Ising model on the Shastry–Sutherland lattice: how to share the energy among clusters

The infinite Shastry–Sutherland lattice has sites (1,−2), (−2,−1), (2,1), (−1,2), repeated with periods (6,0) and (0,6), with metric R² = x² + y². Each site has a spin σ = ±1, and H = Σ J σᵢσⱼ − Σ h σᵢ, counting each pair once, with couplings labelled by symmetry class.

class | R² | example | pairs per site
1 | 8 | (4,−1) to (2,1) | 1/2
2 | 10 | (2,1) to (−1,2) | 2
4 | 32 | (1,−2) to (5,2) | 1/2

Bound the ground-state energy per site, E₀, for (J₁, J₂, J₄, h) = (3, 1, 1, 3), (4, 3, 1, 6) and (5, 3, 2, 11).

With spatial averages M = ⟨σ⟩ and C = ⟨σᵢσⱼ⟩, the energy per site is E = (1/2)J₁C₁ + 2J₂C₂ + (1/2)J₄C₄ − hM. If a cluster's energy ε averages to E over its symmetry images, then E₀ ≥ min ε. Equal shares divide each coefficient by the number of such terms in the cluster. Optimized shares, from a linear program, move weight between terms that are congruent under the lattice's symmetries. Consistent marginals also allow differences of congruent products that are not in H, which average to zero too. Every bound is checked exactly on all states. The clusters need not be nested, and a site's letter also stands for its value.

sites | cluster | terms in M, C₁, C₂, C₄ | states up to symmetry
4 | a (1,−2), b (4,−1), c (2,1), d (5,2) | 4, 1, 4, 1 | 9
5 | a (4,−1), b (2,1), c (−1,2), d (1,4), e (−2,5) | 5, 2, 4, 1 | 24
7 | a (1,−2), b (4,−1), c (2,1), d (−1,2), e (5,2), f (1,4), g (−2,5) | 7, 2, 8, 2 | 80
10 | a (2,−5), b (−1,−4), c (1,−2), d (−2,−1), e (4,−1), f (2,1), g (8,1), k (5,2), l (7,4), m (4,5) | 10, 3, 12, 3 | 312
12 | a (2,−5), b (−1,−4), c (−5,−2), d (1,−2), e (−2,−1), f (4,−1), g (−4,1), k (2,1), l (−1,2), m (5,2), o (1,4), p (−2,5) | 12, 4, 16, 4 | 1044

The 4-site cluster can be checked by hand. The table below lists its states up to symmetry, with their sums of the terms in M, C₁, C₂, C₄, and their energies.
For (3, 1, 1, 3), equal shares for (M, C₁, C₂, C₄) are (−3/4, 3/2, 1/2, 1/2), which gives ε₁ ≥ −5/2. Adding (1/4)(a + d) − (1/4)(b + c), which averages to 0, gives ε₁′ ≥ −2.
For (4, 3, 1, 6), equal shares are (−3/2, 2, 3/2, 1/2), which gives ε₂ ≥ −9/2. Adding (1/6)(a + d) − (1/6)(b + c), which averages to 0, gives ε₂′ ≥ −25/6.
For (5, 3, 2, 11), equal shares are (−11/4, 5/2, 3/2, 1), which gives ε₃ ≥ −7. Adding (3/4)(a + d) − (3/4)(b + c), which averages to 0, gives ε₃′ ≥ −11/2.

abcd | sums of its terms | 4ε₁ | ε₁′ | 2ε₂ | 6ε₂′ | 4ε₃ | 2ε₃′
++++ | 4, 1, 4, 1 | 4 | 1 | 5 | 15 | −6 | −3
+++− | 2, 1, 0, −1 | −2 | −1 | −3 | −11 | −16 | −11
++−+ | 2, −1, 0, 1 | −10 | −2 | −9 | −25 | −28 | −11
++−− | 0, −1, 0, −1 | −8 | −2 | −5 | −15 | −14 | −7
+−−+ | 0, 1, −4, 1 | 0 | 1 | −7 | −17 | −10 | 1
+−−− | −2, 1, 0, −1 | 10 | 3 | 9 | 29 | 28 | 17
−++− | 0, 1, −4, 1 | 0 | −1 | −7 | −25 | −10 | −11
−+−− | −2, −1, 0, 1 | 2 | 0 | 3 | 7 | 16 | 5
−−−− | −4, 1, 4, 1 | 28 | 7 | 29 | 87 | 82 | 41

For (3, 1, 1, 3), take σ = −1 only where y ≡ 1 mod 3 (4-site cell). Its moments (M, C₁, C₂, C₄) are (0, −1, 0, −1), so E₀ ≤ −2. The table gives a lowest state of each cluster under equal shares, and its lower bounds. Gaps, in brackets, are relative to the ordering energy (a uniformly random configuration’s energy minus this one’s), 2. Consistent marginals gain nothing over optimized shares on these clusters.

sites | lowest state | equal | optimized
4 | ++−+ | −5/2 (25%) | −2
5 | +−+−+ | −13/5 (30%) | −2
7 | ++−++−+ | −39/14 (39%) | −2
10 | ++−++−++−+ | −38/15 (27%) | −2
12 | +++−−++−−+++ | −3 (50%) | −2

So E₀ = −2. On 4 sites equal shares pick ++−+, which, averaged over the cluster's symmetries, gives ⟨b⟩ = 0 but ⟨a⟩ = 1, although these are congruent.

For (4, 3, 1, 6), take σ = −1 only where y ≡ 1, 5 mod 9 (12-site cell). Its moments are (1/3, −1/3, −1/3, 1), so E₀ ≤ −25/6. Gaps, in brackets, are relative to the ordering energy, 25/6. Consistent marginals gain nothing over optimized shares on these clusters.

sites | lowest state | equal | optimized
4 | ++−+ | −9/2 (8.0%) | −25/6
5 | +−++− | −67/10 (61%) | −25/6
7 | ++−+++− | −71/14 (22%) | −25/6
10 | ++−++++−++ | −173/30 (38%) | −25/6
12 | +++−−+++−−++ | −9/2 (8.0%) | −25/6

So E₀ = −25/6.

For (5, 3, 2, 11), take σ = −1 only where x − y ≡ 2 mod 3 (4-site cell). Its moments are (1/2, 0, 0, 0), so E₀ ≤ −11/2. Gaps, in brackets, are relative to the ordering energy, 11/2. Consistent marginals gain nothing over optimized shares on these clusters.

sites | lowest state | equal | optimized
4 | ++−+ | −7 (27%) | −11/2
5 | +−+++ | −38/5 (38%) | −11/2
7 | ++−++++ | −55/7 (43%) | −11/2
10 | ++−++++−++ | −253/30 (53%) | −11/2
12 | ++++−++−++++ | −22/3 (33%) | −11/2

So E₀ = −11/2.

The linear programs for the two largest clusters took 0.1 s on 10 sites and 0.5 s on 12 sites.